Nucleation of superconductivity at a surface in a reversing magnetic field

The linearized Ginzburg–Landau operator H = −∂²/∂x² + (−i∂/∂y − A(x))² acts in the continuum half-plane, with ∂ψ/∂x = 0 at x = 0. The field B = A′ is 0.5 for 0 < x < 2, −2 for 2 < x < 3 and 1 for x > 3, and A(0) = 0. Enclose E, the bottom of the spectrum.

Bounds are rounded outwards (lower ones down, upper ones up), and the least values of G and the parabolas' minima are rounded down. Gaps come from the printed numbers.

Here A = ½x, −2x + 5 and x − 4 in turn. For ψ = e^(iky)f(x), the potential for f is (A − k)², with lowest level E(k).

From above, take f = 63 − 4x − 4x² on 0 < x < 3.5, and 0 elsewhere.
x | ∫f² | ∫f′² | ∫Af² | ∫A²f²
0 to 2 | 87886/15 | 992/3 | 37631/15 | 159566/105
2 to 3 | 12203/15 | 1744/3 | 1096/5 | 29303/105
3 to 3.5 | 1163/30 | 1352/3 | −1353/40 | 25103/840
The best k is ⟨A⟩ ≈ 0.4014, with energy 0.2030 + 0.2725 − 0.1611, so E ≤ 0.315.

At k = 0.4, for any continuous F, expanding ∫(f′ + Ff)² ≥ 0 bounds E(k) by the least of G = F′ − F² + (A − 0.4)².
x | F | G | least
0 to 0.25 | 0 | 0.16 − 0.4x + 0.25x² | 0.075
0.25 to 0.5 | −0.01 + 0.04x | 0.1999 − 0.3992x + 0.2484x² | 0.062
0.5 to 0.75 | −0.03 + 0.08x | 0.2391 − 0.3952x + 0.2436x² | 0.079
0.75 to 1 | −0.03 + 0.08x | 0.2391 − 0.3952x + 0.2436x² | 0.078
1 to 1.25 | −0.03 + 0.08x | 0.2391 − 0.3952x + 0.2436x² | 0.087
1.25 to 1.5 | 0.02 + 0.04x | 0.1996 − 0.4016x + 0.2484x² | 0.085
1.5 to 1.75 | 0.14 − 0.04x | 0.1004 − 0.3888x + 0.2484x² | 0.076
1.75 to 2 | 0.35 − 0.16x | −0.1225 − 0.288x + 0.2244x² | 0.060
2 to 2.25 | −0.13 + 0.08x | 21.2231 − 18.3792x + 3.9936x² | 0.087
2.25 to 2.5 | −0.13 + 0.08x | 21.2231 − 18.3792x + 3.9936x² | 0.077
2.5 to 2.75 | 0.27 − 0.08x | 21.0071 − 18.3568x + 3.9936x² | 0.075
2.75 to 3 | 2.03 − 0.72x | 16.3191 − 15.4768x + 3.4816x² | 0.087
above 3 | −1.33 + 0.4x | 17.9911 − 7.736x + 0.84x² | 0.179
The boundary term has the right sign, as F(0) = 0 ≥ 0, so E(0.4) ≥ 0.060, against an uncertified estimate of 0.258.

Outside −3.5 ≤ k ≤ 3.5, |A − k| ≥ 2.5 for 0 ≤ x ≤ 3. Any zero of A − k then has 2.5 magnetic lengths of uniform field on each side. Cut out with Neumann ends, that oscillator starts above 0.98|B|, and the potential is higher everywhere else, so E(k) ≥ 0.98. In between, E(k) − k² is a minimum of functions linear in k, so it's concave and lies above its chords. Fine step potentials bound E(k) at each node:
k | E(k) ≥ | parabola below E back to the last node (rounded) | its minimum
−3.5 | 10.251 | – | –
−0.7 | 0.942 | k² + 0.8754k + 1.0648 | 0.942 at −0.7
0 | 0.366 | k² − 0.1229k + 0.3660 | 0.366 at 0
0.4 | 0.257 | k² − 0.6725k + 0.3660 | 0.252 at 0.34
1 | 0.598 | k² − 0.8317k + 0.4297 | 0.256 at 0.42
2.2 | 0.999 | k² − 2.8658k + 2.4638 | 0.410 at 1.43
3.5 | 0.999 | k² − 5.7000k + 8.6990 | 0.576 at 2.85
The weakest stretch, 0 to 0.4, gives E ≥ 0.252.

Finite elements at k = 0.371 give E ≤ 0.257024. Adding nodes where the bound is weakest, with each E(k) bounded to five places:
nodes | weakest k | lower | gap/max abs(B) | seconds
2 | 0.66 | −7.1 | 3.7 | 0.4
4 | 2.17 | −0.8 | 0.53 | 0.7
7 | 0.34 | 0.2536 | 0.0017 | 1
9 | 0.37 | 0.256967 | 2.9e-5 | 2
With 9 nodes, the parabolas stay above the unrounded upper bound outside [0.3, 0.4], so any minimizing k lies there.

At k = 0.371, ⟨x⟩ ≈ 1.18, ⟨(A − k)²⟩ ≈ 0.138 and E″ ≈ 1.7, and the regions hold 0.8298, 0.1216 and 0.0486 of the state (uncertified). The band dips at least 0.742 below the bulk Landau level 1.